When does the finite-range well r⁶(1 − r³) first bind in two dimensions, |m| = 1? Pointwise and averaged bounds

Take H = −∇² − g v(r) (ħ = 1, mass ½) in the continuum in two dimensions, with v(r) = r⁶(1 − r³) for r < 1 and v = 0 beyond. Bound states with |m| = 1 appear at g = g₁, g₂, …. Write the radial function at zero energy as r f, and bound g₁ by iterating from f₀ = 1 − 2r/3. Compare the start 1 − r⁴/3, and the case of |m| = 2.

Bounds are rounded outwards (lower ones down, upper ones up), and Temple's parameter ρ is rounded down. Errors and gaps come from the printed numbers.

Let h = Gf be the bounded solution of −h″ − 3h′/r = v f on r ≤ 1 with h′(1) = −2h(1), which joins on to the radial function 1/r outside. G has a positive kernel and eigenvalues 1/gⱼ, so g₁ lies between the extremes of f/Gf for any positive f (Collatz–Wielandt). Put fₙ₊₁ = Gfₙ.

v f₀ = r⁶ − 2r⁷/3 − r⁹ + 2r¹⁰/3
f₁ = 37/4752 − r⁸/80 + 2r⁹/297 + r¹¹/143 − r¹²/252
f₀/f₁ has an interior minimum just above 65.6 at r ≈ 0.91, and has its maximum 1/(37/4752) = 4752/37 ≈ 128.43 at r = 0. Then f₂ and f₃ are found in the same way, but not written out.

G is symmetric, so aᵢ₊ⱼ = ∫₀¹ r³ v fᵢ fⱼ dr depends only on i + j, and each aₖ/aₖ₊₁ is a Rayleigh quotient above g₁.
a₀ = 1/10 − 4/33 + 1/27 − 1/13 + 2/21 − 4/135 = 1219/270270 ≈ 0.004510305
a₁ = 571979/8661252600 ≈ 0.00006603883, a₀/a₁ = 117194660/1715937 ≈ 68.29776
a₂ ≈ 9.6992910×10⁻⁷, a₁/a₂ ≈ 68.08625
a₃ ≈ 1.4248487×10⁻⁸, a₂/a₃ ≈ 68.07243
a₄ ≈ 2.0931678×10⁻¹⁰, a₃/a₄ ≈ 68.07140

Temple's inequality needs a number ρ ≤ g₂. Here Tr G = ∫₀¹ r v dr/2 = 3/176 ≈ 0.017045, so g₁ ≤ a₁/a₂ ≤ 68.09 gives g₂ ≥ 1/(3/176 − 1/68.09) ≥ 423. With ρ = 423, g₁ ≥ (ρaₖ₊₁ − aₖ)/(ρaₖ₊₂ − aₖ₊₁) if the numerator is positive, and k = 0 gives about 0.0234241/0.000344241. The row for fₙ gives the extremes of fₙ₋₁/fₙ, and then Temple's lower and Rayleigh's upper bound from the unrounded moments up to a₂ₙ, each pair with its relative gap.

iterate | least ratio | greatest | gap/g₁ | Temple | Rayleigh | gap/g₁
f₁ | 65.6 | 128.5 | 92% | 68.045 | 68.087 | 0.062%
f₂ | 67.81 | 68.97 | 1.7% | 68.07120 | 68.071402 | 0.00030%
f₃ | 68.048 | 68.127 | 0.12% | 68.07131503 | 68.07131623 | 1.8×10⁻⁶%

A validated node count gives 68.07131569 < g₁ < 68.07131570, and g₂ ≈ 863.0. Measured from the middle of that interval, the last step divided the least ratio's error by 11 and Rayleigh's by 160. Knowing g₂ ≥ 863 would raise Temple's bound at f₂ to 68.0713139, and cut its error from 0.00017% to 2.6×10⁻⁶%.

Starting instead from f₀ = 1 − r⁴/3:
v f₀ = r⁶ − r⁹ − r¹⁰/3 + r¹³/3
f₁ = 113/7920 − r⁸/80 + r¹¹/143 + r¹²/504 − r¹⁵/765
f₀/f₁ has an interior minimum just above 66.9 at r ≈ 0.75, and has its maximum (2/3)/(73/7735) = 15470/219 ≈ 70.639 at r = 1. Then f₂ is found in the same way, but not written out.
a₀ = 1/10 − 1/13 − 1/21 + 2/51 + 1/162 − 1/189 = 9746/626535 ≈ 0.01555540
a₁ ≈ 0.00022845922, a₀/a₁ ≈ 68.08828
a₂ ≈ 3.3561314×10⁻⁶, a₁/a₂ ≈ 68.07219
So a₁/a₂ gives g₁ ≤ 68.07220, an error of 0.0013% instead of 0.023%, and f₁/f₂ lies between 67.989 and 68.168, a gap of 0.26% instead of 1.7%.

For |m| = 2, the radial function is r²f, −h″ − 5h′/r = v f with h′(1) = −4h(1), and aᵢ₊ⱼ = ∫₀¹ r⁵ v fᵢ fⱼ dr. From f₀ = 1 − 4r/5:
v f₀ = r⁶ − 4r⁷/5 − r⁹ + 4r¹⁰/5
f₁ = 47/15840 − r⁸/96 + 4r⁹/585 + r¹¹/165 − r¹²/240
f₀/f₁ has an interior minimum just above 149.9 at r ≈ 0.86, and has its maximum 1/(47/15840) = 15840/47 ≈ 337.02 at r = 0. Then f₂ is found in the same way, but not written out.
a₀ = 1/12 − 8/65 + 8/175 − 1/15 + 1/10 − 16/425 = 769/464100 ≈ 0.001656970
a₁ ≈ 0.00001070115, a₀/a₁ ≈ 154.8404
a₂ ≈ 6.927673×10⁻⁸, a₁/a₂ ≈ 154.4696
a₃ ≈ 4.485863×10⁻¹⁰, a₂/a₃ ≈ 154.4335
a₄ ≈ 2.904804×10⁻¹², a₃/a₄ ≈ 154.4291
Tr G = 3/352 ≈ 0.0085227 and g₁ ≤ a₁/a₂ ≤ 154.5 allow ρ = 487. Temple's quotient at f₂ is about (1.491848×10⁻⁷)/(9.660533×10⁻¹⁰), so the moments give 154.4270 ≤ g₁ ≤ 154.42910, while f₁/f₂ lies between 153.83 and 158.3. These gaps are 0.0014% and 2.9% of the node count's g₁ ≈ 154.428.